Proving Temple's hypothesis for ¹Σg⁺, ³Σu⁺, ¹Σu⁺ and ³Πu in Li₂⁴⁺ at R = 1.25 bohr

Two electrons move in the continuum around fixed nuclei: Li(1) and Li(2) are a distance R apart, where R = 1.25. In atomic units Ĥ = h₁ + h₂ + 1/r₁₂, with h = −∇²/2 − 3/r_Li(1) − 3/r_Li(2). Energies omit the nuclear repulsion, 9/1.25 = 7.2. The point group is D∞h, of whose rotations about the z axis only multiples of 45° are used to sort the states. In each of the sectors ¹Σg⁺ (totally symmetric), ³Σu⁺ (transforming like z), ¹Σu⁺ and ³Πu (transforming like x), the levels are E₀ ≤ E₁ ≤ …, with each multiplet counted once. How much repulsion must a bound on E₁ keep for Temple's inequality to bound E₀?

Bounds are rounded outwards (lower ones and ρ down, upper ones up). Gaps and widths come from the printed numbers, and the gaps are rounded up.

For a normalized ψ of K symmetrized correlated Gaussians, λ = ⟨Ĥ⟩ is an upper bound and r = (Ĥ − λ)ψ is the residual. If λ < ρ ≤ E₁, then (Ĥ − E₀)(Ĥ − ρ) ≥ 0, which gives Temple's E₀ ≥ λ − ‖r‖²/(ρ − λ). Even with half its kinetic energy, h is certified to stay above −12.2. So with T the electrons' kinetic energy and any s > 0, Ĥ + c ≥ (T + s)/2 for c = 24.4 + s/2. Dividing the product by Ĥ + c discounts the residual's short wavelengths, and gives the weighted bound E₀ ≥ λ − μ(ρ + c)/(ρ − λ) for a certified μ ≥ 2⟨r|(T + s)⁻¹|r⟩. Both norms are rounded up far enough to cover the rounding of λ.

The states of h below −0.92 are counted by the eigenvalues above 1 of its Birman–Schwinger kernel. Expanding that in 1300 Sturmians, with a bound on the rest, shows that eigenvalue number 30 is at most 0.959, so there are only 29: 5×σg + 4×σu + 4×πu + 2×πg + 2×δg + δu + φu. Gaussian orbitals |i⟩ approximate those, and 3×σg + πg + δg + 2×σu + 2×πu more, marked °, allow for correlation. Bounds on their residuals prove h ≥ Σ eᵢ|i⟩⟨i| − 0.92(1 − P), where P projects on all 42. These are the main ones used below, with their radius about the centre of charge and their e:

orbital | √⟨r²⟩ | e
1σg | 0.751 | −7.380
1σu | 0.856 | −6.291
1πu | 1.29 | −3.232
2σg | 1.83 | −2.658
3σg | 1.4 | −2.511
2σu | 2.1 | −2.226
2πu | 2.8 | −1.606
3σu | 3.9 | −1.192
3πu | 3.0 | −1.163
4πu | 4.8 | −0.955
3πg° | 2.0 | −0.270
5σu° | 2.0 | −0.195
5πu° | 2.0 | −0.175
6πu° | 2.1 | −0.017
8σg° | 1.1 | 2.450

Without repulsion a configuration has its bare energy, the sum of its e. A state with an electron outside P is only known to lie above −7.380 − 0.92 = −8.300, a ceiling on every bound from these orbitals. Bazley's projection restores part of the repulsion: by Cauchy–Schwarz, 1/r₁₂ is at least the operator that is (Q r₁₂ Q)⁻¹ on a set Q of configurations and 0 elsewhere, so that replacement lowers every level. A bound is set either by an eigenvalue of the matrix inside Q or by something left outside. Q starts from the lowest two configurations. Each later step adds the lowest one outside if that holds the bound down, and otherwise the one that gains most at that step. The first few give a certificate: with their bare energies D on a diagonal and a rounded matrix M ≥ Q r₁₂ Q, completing squares in D + M⁻¹ − x leaves as many negative ones as there are eigenvalues below x. That is done with the exact M⁻¹ and shown rounded, without terms under 0.0005, and rounding M and x can leave it a little below the table's row for the same configurations. The conclusions use each table's last row, and not these short certificates. Each table also shows how far below λ the two bounds on E₀ fall with that ρ, rounded up.

¹Σg⁺ has 8·9/2 (σg⊗σg) + 6·7/2 (σu⊗σu) + 6·7/2 (πu⊗πu) + 3·4/2 (πg⊗πg) + 3·4/2 (δg⊗δg) + 1·2/2 (δu⊗δu) + 1·2/2 (φu⊗φu) = 92 configurations. With K = 128 (11 s), λ = −13.5114401, ‖r‖² = 0.425, s = 5, c = 26.9 and μ = 3.42×10⁻⁶.

added to Q | its bare energy | ρ set by | ρ | ρ − λ | Temple gap | weighted gap
nothing |  | (1σu)² | −12.582 | 0.9294401 | 0.458 | 0.0000527
(1σg)² | −7.380 − 7.380 = −14.760 | (1σu)² | −12.582 | 0.9294401 | 0.458 | 0.0000527
(1σu)² | −6.291 − 6.291 = −12.582 | Q's matrix | −11.488 | 2.0234401 | 0.211 | 0.0000261
1σg 3σg | −7.380 − 2.511 = −9.891 | Q's matrix | −11.463 | 2.0484401 | 0.208 | 0.0000258
1σu 2σu | −6.291 − 2.226 = −8.517 | Q's matrix | −11.442 | 2.0694401 | 0.206 | 0.0000256
1σu 5σu° | −6.291 − 0.195 = −6.486 | Q's matrix | −11.424 | 2.0874401 | 0.204 | 0.0000254
1σg 8σg° | −7.380 + 2.450 = −4.930 | Q's matrix | −11.408 | 2.1034401 | 0.203 | 0.0000252
all 92 |  | Q's matrix | −11.277 | 2.2344401 | 0.191 | 0.0000240

Dropping the repulsion already gives ρ > λ. For the first three, with x = −11.464:

rows of M | rows of M⁻¹, to four decimals | diagonal of D + M⁻¹ − x
0.962  −0.325  0.064 | 1.1578  0.3516  0.0069 | −2.1382
−0.325  1.075  −0.239 | 0.3516  1.0726  0.1624 | −0.0454
0.064  −0.239  1.440 | 0.0069  0.1624  0.7211 | 2.2941

The quadratic form is about 2.294(v₃ + 0.003v₁ + 0.071v₂)² − 2.138(v₁ − 0.164v₂)² + 0.0008v₂². Outside Q nothing is below 1σg 2σg at −10.038, so E₁ ≥ −11.464, against the table's −11.463.

³Σu⁺ has 8·6 (σg⊗σu) + 6·3 (πu⊗πg) + 3·1 (δg⊗δu) = 69 configurations. With K = 128 (10 s), λ = −12.85975093, ‖r‖² = 0.427, s = 5, c = 26.9 and μ = 1.24×10⁻⁶.

added to Q | its bare energy | ρ set by | ρ | ρ − λ | Temple gap | weighted gap
nothing |  | 1σg 2σu | −9.606 | 3.25375093 | 0.132 | 0.00000660
1σg 1σu | −7.380 − 6.291 = −13.671 | 1σg 2σu | −9.606 | 3.25375093 | 0.132 | 0.00000660
1σg 2σu | −7.380 − 2.226 = −9.606 | Q's matrix | −9.124 | 3.73575093 | 0.115 | 0.00000591
1σg 3σu | −7.380 − 1.192 = −8.572 | Q's matrix | −9.113 | 3.74675093 | 0.114 | 0.00000589
1σg 5σu° | −7.380 − 0.195 = −7.575 | Q's matrix | −9.097 | 3.76275093 | 0.114 | 0.00000587
1σu 8σg° | −6.291 + 2.450 = −3.841 | Q's matrix | −9.094 | 3.76575093 | 0.114 | 0.00000587
1σu 2σg | −6.291 − 2.658 = −8.949 | Q's matrix | −9.091 | 3.76875093 | 0.114 | 0.00000586
all 69 |  | Q's matrix | −9.079 | 3.78075093 | 0.113 | 0.00000585

Dropping the repulsion already gives ρ > λ. For the first three, with x = −9.113:

rows of M | rows of M⁻¹, to four decimals | diagonal of D + M⁻¹ − x
1.350  −0.152  −0.067 | 0.7485  0.0595  0.0213 | −3.8095
−0.152  2.093  −0.506 | 0.0595  0.4986  0.0681 | 0.0056
−0.067  −0.506  3.764 | 0.0213  0.0681  0.2752 | 0.8162

The quadratic form is about −3.810(v₁ − 0.016v₂ − 0.006v₃)² + 0.816(v₃ + 0.084v₂)² + 0.0008v₂². Outside Q nothing is below 1σu 2σg at −8.949, so E₁ ≥ −9.113.

¹Σu⁺ has 8·6 (σg⊗σu) + 6·3 (πu⊗πg) + 3·1 (δg⊗δu) = 69 configurations. With K = 128 (9.8 s), λ = −11.8691155, ‖r‖² = 0.423, s = 5, c = 26.9 and μ = 3.64×10⁻⁶.

added to Q | its bare energy | ρ set by | ρ | ρ − λ | Temple gap | weighted gap
nothing |  | 1σg 2σu | −9.606 | 2.2631155 | 0.187 | 0.0000279
1σg 1σu | −7.380 − 6.291 = −13.671 | 1σg 2σu | −9.606 | 2.2631155 | 0.187 | 0.0000279
1σg 2σu | −7.380 − 2.226 = −9.606 | Q's matrix | −9.112 | 2.7571155 | 0.154 | 0.0000235
1σg 5σu° | −7.380 − 0.195 = −7.575 | Q's matrix | −9.099 | 2.7701155 | 0.153 | 0.0000234
1σg 3σu | −7.380 − 1.192 = −8.572 | Q's matrix | −9.079 | 2.7901155 | 0.152 | 0.0000233
1σu 8σg° | −6.291 + 2.450 = −3.841 | Q's matrix | −9.074 | 2.7951155 | 0.152 | 0.0000233
1σu 2σg | −6.291 − 2.658 = −8.949 | Q's matrix | −9.069 | 2.8001155 | 0.152 | 0.0000232
all 69 |  | Q's matrix | −9.054 | 2.8151155 | 0.151 | 0.0000231

Dropping the repulsion already gives ρ > λ. For the first three, with x = −9.1:

rows of M | rows of M⁻¹, to four decimals | diagonal of D + M⁻¹ − x
0.701  −0.166  −0.113 | 1.4786  0.1362  0.1227 | −3.0924
−0.166  2.081  −0.310 | 0.1362  0.5065  0.1011 | 0.0005
−0.113  −0.310  1.706 | 0.1227  0.1011  0.6127 | 2.1377

The quadratic form is about −3.092(v₁ − 0.044v₂ − 0.040v₃)² + 2.143(v₃ + 0.050v₂)² + 0.0012v₂². Outside Q nothing is below 1σu 2σg at −8.949, so E₁ ≥ −9.1, against the table's −9.099.

³Πu has 8·6 (σg⊗πu) + 6·3 (σu⊗πg) + 6·3 (πu⊗δg) + 3·1 (πg⊗δu) + 3·1 (δg⊗φu) = 90 configurations. With K = 256 (58 s), λ = −9.8423359, ‖r‖² = 0.240, s = 5, c = 26.9 and μ = 3.84×10⁻⁶. This ψ also reaches ³Φu, which Bazley's bound puts above −8.300.

added to Q | its bare energy | ρ set by | ρ | ρ − λ | Temple gap | weighted gap
nothing |  | 1σg 2πu | −8.986 | 0.8563359 | 0.281 | 0.0000804
1σg 1πu | −7.380 − 3.232 = −10.612 | 1σg 2πu | −8.986 | 0.8563359 | 0.281 | 0.0000804
1σg 2πu | −7.380 − 1.606 = −8.986 | Q's matrix | −8.604 | 1.2383359 | 0.194 | 0.0000568
1σg 4πu | −7.380 − 0.955 = −8.335 | Q's matrix | −8.593 | 1.2493359 | 0.193 | 0.0000563
1σg 6πu° | −7.380 − 0.017 = −7.397 | Q's matrix | −8.584 | 1.2583359 | 0.191 | 0.0000559
1σg 5πu° | −7.380 − 0.175 = −7.555 | Q's matrix | −8.578 | 1.2643359 | 0.190 | 0.0000557
1σu 3πg° | −6.291 − 0.270 = −6.561 | Q's matrix | −8.576 | 1.2663359 | 0.190 | 0.0000556
all 90 |  | Q's matrix | −8.566 | 1.2763359 | 0.189 | 0.0000552

Dropping the repulsion already gives ρ > λ. For the first three, with x = −8.594:

rows of M | rows of M⁻¹, to four decimals | diagonal of D + M⁻¹ − x
1.455  −0.325  −0.123 | 0.7112  0.0940  0.0340 | −1.3068
−0.325  2.724  −0.732 | 0.0940  0.3959  0.0656 | 0.0039
−0.123  −0.732  4.596 | 0.0340  0.0656  0.2289 | 0.4879

The quadratic form is about −1.307(v₁ − 0.072v₂ − 0.026v₃)² + 0.489(v₃ + 0.139v₂)² + 0.0012v₂². Outside Q nothing is below 1σg 3πu at −8.543, so E₁ ≥ −8.594, against the table's −8.593.

Below, E₀ is enclosed by λ and the smallest gap. Separate Ritz calculations bound E₁ from above. The width of E₀'s enclosure is given relative to the ionization energy (the ion's ground energy, from a separate trial function, less this level's upper bound: −7.378 + 13.511 = 6.133 for ¹Σg⁺, −7.378 + 12.859 = 5.481 for ³Σu⁺, −7.378 + 11.869 = 4.491 for ¹Σu⁺, −7.378 + 9.842 = 2.464 for ³Πu).

sector | leading configurations of E₀ → E₁ (uncertified) | E₀ | width | E₁ | E₁ − E₀
¹Σg⁺ | (1σg)² (94%) → (1σu)² (92%) | [−13.5114641, −13.5114401] | 0.00039% | [−11.277, −11.175] | [2.234, 2.337]
³Σu⁺ | 1σg 1σu (over 99%) → 1σg 2σu (96%) | [−12.85975678, −12.85975093] | 0.00011% | [−9.079, −9.071] | [3.780, 3.789]
¹Σu⁺ | 1σg 1σu (97%) → 1σg 2σu (91%) | [−11.8691386, −11.8691155] | 0.00051% | [−9.054, −9.030] | [2.815, 2.840]
³Πu | 1σg 1πu (98%) → 1σg 2πu (94%) | [−9.8423911, −9.8423359] | 0.0022% | [−8.566, −8.555] | [1.276, 1.288]

The second Ritz value of ψ's Gaussians, −8.994 in ³Σu⁺, −8.970 in ¹Σu⁺ and −8.552 in ³Πu, is above E₁ and would be a false ρ. The lowest triplet is ³Σu⁺, as the same methods give ³Πu ≥ −9.8423911, ³Σg⁺ ≥ −9.450, ³Πg ≥ −8.904 and at least −8.657 in every other sector.